The one-dimensional soft-Coulomb model of [Li–H–H]⁺

Four electrons on a continuous line repel by w(r) = 1/√(r² + 1), in atomic units. Fixed nuclei of charges 3, 1 and 1 at x = −2, 0 and 2 attract each with v(x) = −3/√((x + 2)² + 1) − 1/√(x² + 1) − 1/√((x − 2)² + 1). E is the lowest singlet. Nuclear repulsion is not included.

Bounds, including those on v, orbital energies and Onsager's cost, are rounded outwards (lower ones down, upper ones up). Gaps and the percentage recovered come from the printed numbers.

Cutting the line at ±11 with Neumann conditions can only lower E, and v ≥ −0.499 outside. With one, two, three or four electrons out there, their repulsion dropped and the rest bounded as below, the energy is at least −6.910 − 0.499 = −7.409, −5.468 − 2 × 0.499 = −6.466, −3.105 − 3 × 0.499 = −4.602 or −4 × 0.499 = −1.996. So a lower bound for |x| < 11 holds on the whole line, up to −7.409.

At the nuclei, v(−2) = −3 − 1/√5 − 1/√17 = −3.690, v(0) = −3/√5 − 1 − 1/√5 = −2.789 and v(2) = −3/√17 − 1/√5 − 1 = −2.175. Inside the cuts, orbitals 1 to 5 have energies of at least −3.105, −2.362, −1.869, −1.459, −1.089. Dropping w gives E ≥ −2 × 3.105 − 2 × 2.362 = −10.934.

Onsager: w is positive definite, so the four electrons with countercharges 1.8, 1 and 0.7 at −2, 0 and 2 have energy ≥ 0, self-terms included. In place of their repulsion, v becomes −1.2/√((x + 2)² + 1) − 0.3/√((x − 2)² + 1), at a cost of ½(4 + 1.8² + 1² + 0.7²)w(0) + 2.5w(2) + 1.26w(4) ≤ 5.789. The new levels inside the cuts give E ≥ −2 × 0.907 − 2 × 0.494 − 5.789 = −8.591, recovering 75% of w's effect (about 3.14).

A preliminary trial state gives E ≤ −7.79. Bazley's inequality w ≥ P[P(w + c)⁻¹P]⁻¹P − c holds for any projection P and shift c > 0. If P keeps the orbital products with energy under the cutoff −7.79 + 6c, all others stay at or above −7.79, and a finite matrix gives the bound. Projected singly, the pairs in the orbitals (1,1,2,2), even or odd under exchange, would trade means for harmonic means:
pair | number | ⟨w⟩ | 1/⟨1/(w + 0.1)⟩ − 0.1
(1,1) even | 1 | 0.770 | 0.717
(1,2) odd | 3 | 0.564 − 0.088 ≈ 0.476 | 0.432
(1,2) even | 1 | 0.564 + 0.088 ≈ 0.652 | 0.566
(2,2) even | 1 | 0.603 | 0.496
First order is about −10.934 + 0.770 + 3 × 0.476 + 0.652 + 0.603 ≈ −7.481. The cutoff −7.19 keeps 129 singlets and gives −7.808. The best trial state's main configurations in the first eight orbitals have these uncertified weights.
orbitals | energy | in that matrix's lowest state | in the best trial state
(1,1,2,2) | −2 × 3.105 − 2 × 2.362 = −10.934 | 0.6044 | 0.6009
(1,1,2,3) | −2 × 3.105 − 2.362 − 1.869 = −10.441 | 0.1993 | 0.1998
(1,1,2,4) | −2 × 3.105 − 2.362 − 1.459 = −10.031 | 0.1392 | 0.1402
(1,2,2,3) | −3.105 − 2 × 2.362 − 1.869 = −9.698 | 0.0329 | 0.0329
(1,2,3,3) | −3.105 − 2.362 − 2 × 1.869 = −9.205 | 0.0048 | 0.0052
(1,1,3,4) | −2 × 3.105 − 1.869 − 1.459 = −9.538 | 0.0036 | 0.0037
(1,1,2,5) | −2 × 3.105 − 2.362 − 1.089 = −9.661 | 0.0027 | 0.0025
all others | – | 0.0131 | 0.0148

Rayleigh–Ritz with walls at ±11 gives upper bounds, and gaps are relative to w's effect, 3.14.
c | cutoff | Neumann states | lower | upper | gap | time
0.1 | −7.19 | 129 | −7.808 | −7.794 | 0.45% | 0.099 s
0.3 | −5.99 | 392 | −7.8004 | −7.7959 | 0.14% | 0.22 s
0.5 | −4.79 | 967 | −7.7982 | −7.7962 | 0.064% | 0.70 s
With fewer states, Neumann cuts at ±4 give −7.903 inside but only −8.990 outside, and walls there give −7.677. Neumann cuts at ±7 give −7.801 inside and −7.751 outside, and walls there give −7.795. Altogether −7.7982 ≤ E ≤ −7.7962.

Moving the three nuclei gives:
spacings | nuclear repulsion | that plus E
1, 1 | 4w(1) + 3w(2) = 4.1701 | [−4.7289, −4.7262]
1.5, 1.5 | 4w(1.5) + 3w(3) = 3.1675 | [−5.1491, −5.1441]
2, 2 | 4w(2) + 3w(4) = 2.51646 | [−5.2818, −5.2797]
2.5, 2.5 | 4w(2.5) + 3w(5) = 2.0739 | [−5.3090, −5.3048]
3.5, 3.5 | 4w(3.5) + 3w(7) = 1.5231 | [−5.2859, −5.2787]
So along this path the total has a local minimum between (2, 2) and (3.5, 3.5).